Local-energy lower bounds in the ³Pᵉ sector of charges −1, −1, +2 with masses 1, 1, 3

Particles 1, 2 and 3 have charges −1, −1, +2 and masses 1, 1, 3, and move in continuous space. The first two are identical, with spin ½. With ħ = 1,
H = p₁²/2 + p₂²/2 + p₃²/6 − 2/r₁ − 2/r₂ + 1/r₁₂,
where r₁ and r₂ are measured from particle 3 and p₃ = −p₁ − p₂.
The ³Pᵉ sector has L = 1, even parity and antisymmetry in the positions of 1 and 2. It has no s orbitals, so its continuum starts at E∞ = −0.375, the 2p energy of the pair (1, 3), whose reduced mass is 0.75. Bound the bottom E₁ of its spectrum from below without knowing any higher level, with gaps relative to the binding energy B = E∞ − E₁.

Bounds and the final range are rounded outwards (lower ends down, upper ends up). Gaps come from the printed numbers.

Barta's inequality. Every function of the sector with L_z = 1 is A times a function of r₁, r₂, r₁₂, with wⱼ = xⱼ + iyⱼ and A = w₁z₂ − z₁w₂. Take φ = N exp(−S) with N = A, which needn't be normalizable. Writing ψ = φf gives ⟨H⟩ = ∫ |φ|² Σᵢ|∇ᵢf|²/(2mᵢ) + ⟨Hφ/φ⟩, so E₁ is at least the infimum of the local energy Hφ/φ = V + Σᵢ(ΔᵢS − |∇ᵢS|² + 2∇ᵢS·∇ᵢN/N)/(2mᵢ), as the kinetic energy annihilates N. The poles of the potential V cancel if S's slope in each distance is exactly that pair's reduced mass times its attraction, divided by 1 plus the order of N's zero where that pair meets, here 0.75 × 2/2 and −0.5 × 1/2. That gives S₀ = 0.75r₁ + 0.75r₂ − 0.25r₁₂ and, with θᵢ the angle at particle i,
Hφ/φ = −0.8125 + 0.1875 cos θ₁ + 0.1875 cos θ₂ − 0.1875 cos θ₃.
This is least on a straight line, since a stationary triangle would need all three cosines' coefficients to share a strict sign. With particle 1, 2 or 3 in the middle it is −1, −1 or −0.25, so E₁ ≥ −1. Dropping the repulsion and p₃² gives −1, which is the same. From above, 154 Hylleraas terms give E₁ ≤ −0.530059, which sets the scale B ≈ 0.1551.

Cubic corrections. Take S = S₀ + P/(ℓ² + r₁² + r₂²) with ℓ = 6, where the cubic P leaves those slopes unchanged wherever two particles meet. Hφ/φ is concave in P, so the best P solves a convex problem. Its terms were dropped one at a time, always the one least missed on a sample of triangles. The table admits them in the reverse order, and gives the best bound so far:
term added | E₁ ≥ | gap/B
r₁₂² | −1 | 3.0
(r₁ + r₂)(r₁r₂ − r₁₂²) | −0.842 | 2.0
(r₁³ + r₂³) | −0.704 | 1.1
r₁₂³ | −0.704 | 1.1
[r₁r₂(r₁ + r₂ − r₁₂) + r₁₂(r₁² + r₂²)/2] | −0.633 | 0.66
(r₁² + r₂²) | −0.6128 | 0.53
With all the terms, ℓ = 1 gives −0.647, ℓ = 3 gives −0.6226, ℓ = 10 gives −0.635 and ℓ = 30 gives −0.774.

Certificates. Clearing denominators turns Hφ/φ − E into a polynomial of degree 11, and its Bernstein coefficients are checked to be nonnegative on boxes of size and shape that cover all triangles, however large. With P's coefficients rounded, which can cost a little,
P = 1.5r₁₂² − 0.13(r₁ + r₂)(r₁r₂ − r₁₂²) proves E₁ ≥ −0.846;
P = 1.4r₁₂² − 0.2(r₁³ + r₂³) − 0.065(r₁ + r₂)(r₁r₂ − r₁₂²) proves E₁ ≥ −0.709;
P = 0.917(r₁² + r₂²) + 1.04r₁₂² − 0.397(r₁³ + r₂³) − 0.157r₁₂³ − 0.259(r₁ + r₂)(r₁r₂ − r₁₂²) + 0.292[r₁r₂(r₁ + r₂ − r₁₂) + r₁₂(r₁² + r₂²)/2] proves E₁ ≥ −0.6134. On a few triangles, the local energy of S₀ compares as follows with that for the last P, whose three parts use the unrounded slopes:
r₁, r₂, r₁₂ | Hφ/φ for S₀ | S's three slopes | V | terms linear in S | quadratic term | Hφ/φ
2, 4, 2 | −1.000 | 0.745, 0.588, −0.0879 | −1.000 | 1.203 | −0.768 | −0.565
2, 4, 4 | −0.648 | 0.750, 0.604, −0.00357 | −1.250 | 1.349 | −0.653 | −0.554
2, 4, 6 | −0.250 | 0.784, 0.643, 0.0135 | −1.333 | 1.427 | −0.537 | −0.443
2, 10, 8 | −1.000 | 0.768, 0.330, 0.0755 | −1.075 | 1.142 | −0.523 | −0.456
2, 10, 12 | −0.250 | 0.813, 0.363, 0.0434 | −1.11667 | 1.18800 | −0.48255 | −0.41122
4, 6, 8 | −0.473 | 0.679, 0.497, 0.0741 | −0.7083 | 0.6298 | −0.5162 | −0.5947

What holds the cubic bound down at ℓ = 6. The dual optimum (uncertified) is a distribution over the triangles where Hφ/φ is least, here with r₁ ≤ r₂. Each row merges nearby triangles and shows the heaviest:
weight | r₁, r₂, r₁₂
64% | 4.27, 4.27, 6.94
20% | 1.81, 1.94, 0.13 (flat)
14% | infinitely large, as ≈ 0 : 1.00 : 1.00 (flat)
2% | ≈ 0, 3.70, 3.70 (flat)
< 1% | all others

Higher degrees. Take S = S₀ + P/(ℓ² + r₁² + r₂²)ⁿ, with P of degree 2n + 1 and ℓ from a coarse scan:
n | coefficients | ℓ | E₁ ≥ | gap/B | seconds
1 | 6 | 6 | −0.6128 | 0.53 | 0.4
2 | 23 | 4 | −0.5409 | 0.070 | 1
3 | 55 | 4 | −0.5316 | 0.0099 | 9
4 | 106 | 4 | −0.530302 | 0.0016 | 40
So −0.530302 ≤ E₁ ≤ −0.530059. The binding energy lies between 0.155059 and 0.155302.